Shooting with a truncated series for a quadratic-plus-quartic potential in three dimensions

(a) A particle in three dimensions has H = −∇² + V with V = 4r⁴ − 4r² (ħ²/2m = 1). E₀ is its lowest energy. Enclose E₀ with a few terms of a Taylor series.
(b) E₀ is its lowest energy with angular momentum ℓ = 1. The rest is as in (a).
(c) E₀ is its lowest energy with angular momentum ℓ = 2. The rest is as in (a).

(a) The ground state has no node, so work among radial states. Here ∇²ψ = ψ″ + 2ψ′/r, with weight r².

Solve (H − E)Pφ = 0 by a series P = Σcₙrⁿ with c₀ = 1, and cut it off, leaving (H − E)Pφ = Rφ. If P > 0 and R ≥ 0, Barta's inequality gives E₀ ≥ E. If R ≤ 0 up to a first zero of P, then Pφ cut off there is a trial state, and E₀ ≤ E.

With E = 2 and φ = e^(−r²/2), n(n + 1)cₙ = (2n − 3)cₙ₋₂ − 5cₙ₋₄ + 4cₙ₋₆. So c₂ = 1/6, c₄ = (5/6 − 5)/20 = −5/24 and c₆ = (−15/8 − 5/6 + 4)/42 = 31/1008. Stopping there,
  P = 31r⁶/1008 − 5r⁴/24 + r²/6 + 1 = (r² − 4)²(31r²/1008 + 713/19152) + (1/2128)(r² − 88/3)² > 0
  R = 31r¹⁰/252 − 995r⁸/1008 + 2125r⁶/1008 = (31/252)r⁶(r² − 995/248)² + 21325r⁶/166656 ≥ 0
so E₀ ≥ 2.

With E = 3 and φ = e^(−r²), n(n + 1)cₙ = (4n − 5)cₙ₋₂ − 8cₙ₋₄ + 4cₙ₋₆. So c₂ = 3/6 = 1/2, c₄ = (11/2 − 8)/20 = −1/8, c₆ = (−19/8 − 4 + 4)/42 = −19/336 and c₈ = (−171/112 + 1 + 2)/72 = 55/2688. Stopping there,
  P = 55r⁸/2688 − 19r⁶/336 − r⁴/8 + r²/2 + 1 = r²(r² − 4)²(55r²/2688 + 3/28) + (17/42)(r² − 3/2)² + 5/56 > 0
  R = 55r¹²/672 − 131r¹⁰/336 + 599r⁸/896 = (55/672)r⁸(r² − 131/55)² + 4313r⁸/21120 ≥ 0
so E₀ ≥ 3.

With E = 4 and φ = e^(−r²), n(n + 1)cₙ = (4n − 6)cₙ₋₂ − 8cₙ₋₄ + 4cₙ₋₆. So c₂ = 2/6 = 1/3 and c₄ = (10/3 − 8)/20 = −7/30. Stopping there,
  P(2) = 1 + 4/3 − 56/15 < 0
  −R = 14r⁸/15 − 16r⁶/5 + 43r⁴/15 = (14/15)r⁴(r² − 12/7)² + 13r⁴/105 ≥ 0 up to r = 2
so E₀ ≤ 4.

So 3.00 ≤ E₀ ≤ 4.00, a gap of 22% of the zero-point energy (4.49). Numerically (uncertified) E₀ ≈ 3.489. On the same scale the lower bounds 2.00 and 3.00 miss it by 33% and 11%, and the upper by 11%.

(b) Writing ψ = rYf(r), with Y a spherical harmonic, makes f a radial function in 5 dimensions, with ∇²f = f″ + 4f′/r and weight r⁴.

With E = 6 and φ = e^(−r²), n(n + 3)cₙ = (4n − 4)cₙ₋₂ − 8cₙ₋₄ + 4cₙ₋₆. So c₂ = 4/10 = 2/5, c₄ = (24/5 − 8)/28 = −4/35, c₆ = (−16/7 − 16/5 + 4)/54 = −26/945 and c₈ = (−104/135 + 32/35 + 8/5)/88 = 206/10395. Stopping there,
  P = 206r⁸/10395 − 26r⁶/945 − 4r⁴/35 + 2r²/5 + 1 = (r² − 3)²(206r⁴/10395 + 190r²/2079 + 1/9) + 167r⁴/1155 + 94r²/385 > 0
  R = 824r¹²/10395 − 2792r¹⁰/10395 + 4952r⁸/10395 = (824/10395)r⁸(r² − 349/206)² + 29606r⁸/118965 ≥ 0
so E₀ ≥ 6.

With E = 9 and φ = e^(−3r²/2), n(n + 3)cₙ = (6n − 6)cₙ₋₂ − 13cₙ₋₄ + 4cₙ₋₆. So c₂ = 6/10 = 3/5, c₄ = (54/5 − 13)/28 = −11/140 and c₆ = (−33/14 − 39/5 + 4)/54 = −431/3780. Stopping there,
  P(2) = 1 + 12/5 − 44/35 − 6896/945 < 0
  −R = 431r¹⁰/945 − 883r⁸/756 + 1723r⁶/1260 = (431/945)r⁶(r² − 3/2)² + 757r⁸/3780 + 43r⁶/126 ≥ 0 up to r = 2
so E₀ ≤ 9.

So 6.00 ≤ E₀ ≤ 9.00, a gap of 35% of the height above the bottom of the well (8.63). Numerically (uncertified) E₀ ≈ 7.626. On the same scale the lower bound misses it by 19%, and the upper by 16%.

(c) Writing ψ = r²Yf(r), with Y a spherical harmonic, makes f a radial function in 7 dimensions, with ∇²f = f″ + 6f′/r and weight r⁶.

With E = 11 and φ = e^(−7r²/4), n(n + 5)cₙ = (7n − 1/2)cₙ₋₂ − (65/4)cₙ₋₄ + 4cₙ₋₆. So c₂ = (27/2)/14 = 27/28 and c₄ = (1485/56 − 65/4)/36 = 575/2016. Stopping there,
  P = 575r⁴/2016 + 27r²/28 + 1 > 0
  R = 575r⁸/504 − 6271r⁶/8064 + 673r⁴/4032 = (575/504)r⁴(r² − 3/8)² + 629r⁶/8064 + 209r⁴/32256 ≥ 0
so E₀ ≥ 11.

With E = 27/2 and φ = e^(−7r²/4), n(n + 5)cₙ = (7n − 3)cₙ₋₂ − (65/4)cₙ₋₄ + 4cₙ₋₆. So c₂ = 11/14, c₄ = (275/14 − 65/4)/36 = 95/1008 and c₆ = (1235/336 − 715/56 + 4)/66 = −1711/22176. Stopping there,
  P(3) = 1 + 99/14 + 855/112 − 138591/2464 < 0
  −R = 1711r¹⁰/5544 − 20665r⁸/12672 + 12211r⁶/4928 = (1711/5544)r⁶(r² − 8/3)² + 4051r⁸/266112 + 113059r⁶/399168 ≥ 0 up to r = 3
so E₀ ≤ 27/2 = 13.5.

So 11.00 ≤ E₀ ≤ 13.50, a gap of 18% of the height above the bottom of the well (13.6). Numerically (uncertified) E₀ ≈ 12.594. On the same scale the lower bound misses it by 12%, and the upper by 6.7%.